Lowest level of a polyomino of 18 squares with repulsive, hard and free walls

· · · · · A ·
· · · · B C ·
· · D E F G H
· · I J K L M
N O P Q · R ·

In the union of these 18 unit squares, a particle has the energy ∫|∇ψ|² + ∮αψ², so that ∂ψ/∂n + αψ = 0 on the boundary. Here α = 0 (free, or Neumann) along the right of R; α = ∞ (hard, ψ = 0) along the left of B, the right of AC and the right of HM; and α = 3 on every other wall. Bound the lowest eigenvalue λ, in the continuum. How does λ respond to a change of one wall?

Bounds are rounded outwards (lower ones down, upper ones up). Gaps come from the printed bounds.

Along a straight run of squares, the energy per unit probability is at least the lowest level of an interval with the same length and end coefficients.

direction | runs | length | α at the ends | level ≥
along x | A | 1 | 3, ∞ | 6.030
along x | BC | 2 | ∞, ∞ | 2.467
along x | DEFGH, IJKLM | 5 | 3, ∞ | 0.347
along x | NOPQ | 4 | 3, 3 | 0.455
along x | R | 1 | 0, 3 | 1.421
along y | ACGLR | 5 | 3, 3 | 0.308
along y | BFK, DIP, EJQ | 3 | 3, 3 | 0.741
along y | HM | 2 | 3, 3 | 1.421
along y | N, O | 1 | 3, 3 | 3.906

No square's two runs are cheaper than G's, so slicing gives λ ≥ 0.655.

From above, try a piecewise bilinear ψ with these corner values:

 ·  ·  ·  ·  ·  0  0  ·
 ·  ·  ·  ·  0  2  0  ·
 ·  ·  1  6  0 11  0  0
 ·  ·  5 16 20 17 10  0
 0  0  5 16  9  7  7  0
 0  0  3  4  1  0  3  ·

Summed over A to R, ∫|∇ψ|² = (16 + 456 + 456 + 714 + 1456 + 1306 + 886 + 400 + 726 + 316 + 700 + 376 + 456 + 0 + 106 + 610 + 766 + 204)/6 = 4975/3 and ∫ψ² = (16 + 588 + 588 + 2112 + 4672 + 5788 + 3688 + 400 + 4332 + 8500 + 6670 + 3958 + 876 + 0 + 196 + 2044 + 2404 + 750)/36 = 23791/18. The integral of ψ² is 676/3 where α = 3. So λ ≤ 42018/23791 ≤ 1.767.

Hersch's method gives each shared edge its own number p, and adds p∫ψ² over that edge to the energy on one side and −p∫ψ² on the other, which changes nothing in total. Each square then separates into intervals with these Robin coefficients at their ends (α at walls), and λ is at least the lowest square's level. The table gives each interval's two coefficients and its ground state, with rounded constants and coordinates measured within the square, and adds up the exact levels, each rounded down.

square | x ends: ground state | y ends: ground state | level ≥
A | (3, ∞): sin(2.46(1−x)) | (−2.17, 3): sinh(2.16(1−y) + 0.91) | 6.030 − 4.669 = 1.361
B | (∞, 0.12): sin(1.64x) | (−1.27, 3): sinh(1.17(1−y) + 0.41) | 2.701 − 1.360 = 1.341
C | (−0.12, ∞): sin(1.49(1−x)) | (−1.06, 2.17): sinh(0.939(1−y) + 0.46) | 2.221 − 0.882 = 1.339
D | (3, −0.56): sin(0.643x + 0.21) | (−0.3, 3): sin(0.958(1−y) + 0.31) | 0.413 + 0.918 = 1.331
E | (0.56, −0.3): sin(0.291x + 0.48) | (−0.11, 3): sin(1.12(1−y) + 0.36) | 0.084 + 1.246 = 1.330
F | (0.3, 0.19): cos(0.684x − 0.41) | (−0.01, 1.27): cos(0.929y + 0.011) | 0.468 + 0.862 = 1.330
G | (−0.19, 1.01): cos(0.700x + 0.27) | (0.06, 1.06): cos(0.921y − 0.065) | 0.489 + 0.847 = 1.336
H | (−1.01, ∞): sinh(0.173(1−x)) | (−0.03, 3): sin(1.17(1−y) + 0.37) | −0.031 + 1.375 = 1.344
I | (3, −0.43): sin(0.821x + 0.27) | (0.39, 0.3): cos(0.807y − 0.45) | 0.674 + 0.650 = 1.324
J | (0.43, 0.09): cos(0.688x − 0.56) | (0.96, 0.11): cos(0.923y − 0.80) | 0.473 + 0.852 = 1.325
K | (−0.09, −0.02): cosh(0.335(1−x) − 0.060) | (3, 0.01): sin(1.20y + 0.38) | −0.113 + 1.437 = 1.324
L | (0.02, 1.04): cos(0.887x − 0.023) | (0.79, −0.06): cos(0.738y − 0.82) | 0.786 + 0.544 = 1.330
M | (−1.04, ∞): sinh(0.348(1−x)) | (3, 0.03): sin(1.21y + 0.38) | −0.121 + 1.468 = 1.347
N | (3, −1.64): sinh(1.60x + 0.59) | (3, 3): sin(1.98y + 0.58) | −2.560 + 3.906 = 1.346
O | (1.64, −1.6): sinh(1.60x + 2.2) | (3, 3): sin(1.98y + 0.58) | −2.555 + 3.906 = 1.351
P | (1.6, −0.29): sin(0.763x + 0.44) | (3, −0.39): sin(0.867y + 0.28) | 0.581 + 0.751 = 1.332
Q | (0.29, 3): sin(1.36(1−x) + 0.42) | (3, −0.96): sinh(0.712y + 0.24) | 1.840 − 0.507 = 1.333
R | (3, 0): cos(1.19(1−x)) | (3, −0.79): sinh(0.304y + 0.10) | 1.421 − 0.093 = 1.328

Hence λ ≥ 1.324, set by I and K. Subdividing tightens this. Each row below uses the optimal p on its grid for the lower bound, and Rayleigh–Ritz with piecewise biquadratic functions for the upper one. Graded parts grow as 1:3:5:… from both ends.

parts per side | numbers p | functions | lower | upper | gap/upper | time
1 | 23 | 86 | 1.331 | 1.482 | 10% | 10 ms
2 equal | 118 | 318 | 1.374 | 1.460 | 5.9% | 20 ms
4 graded | 524 | 1214 | 1.404 | 1.442 | 2.6% | 70 ms
8 graded | 2200 | 4734 | 1.419 | 1.435 | 1.1% | 0.2 s
16 graded | 9008 | 18686 | 1.4265 | 1.4327 | 0.43% | 1.5 s

With a single wall changed, the same two methods give these enclosures of λ, for seven of the 18 walls.

wall | α | lower | upper
right of R | 0 → ∞ | 1.469 | 1.480
right of AC | ∞ → 0 | 1.259 | 1.266
right of HM | ∞ → 0 | 1.260 | 1.271
left of B | ∞ → 0 | 1.274 | 1.278
bottom of NOPQ | 3 → 0 | 1.152 | 1.157
top of A | 3 → 0 | 1.424 | 1.434
right of Q | 3 → 0 | 1.334 | 1.343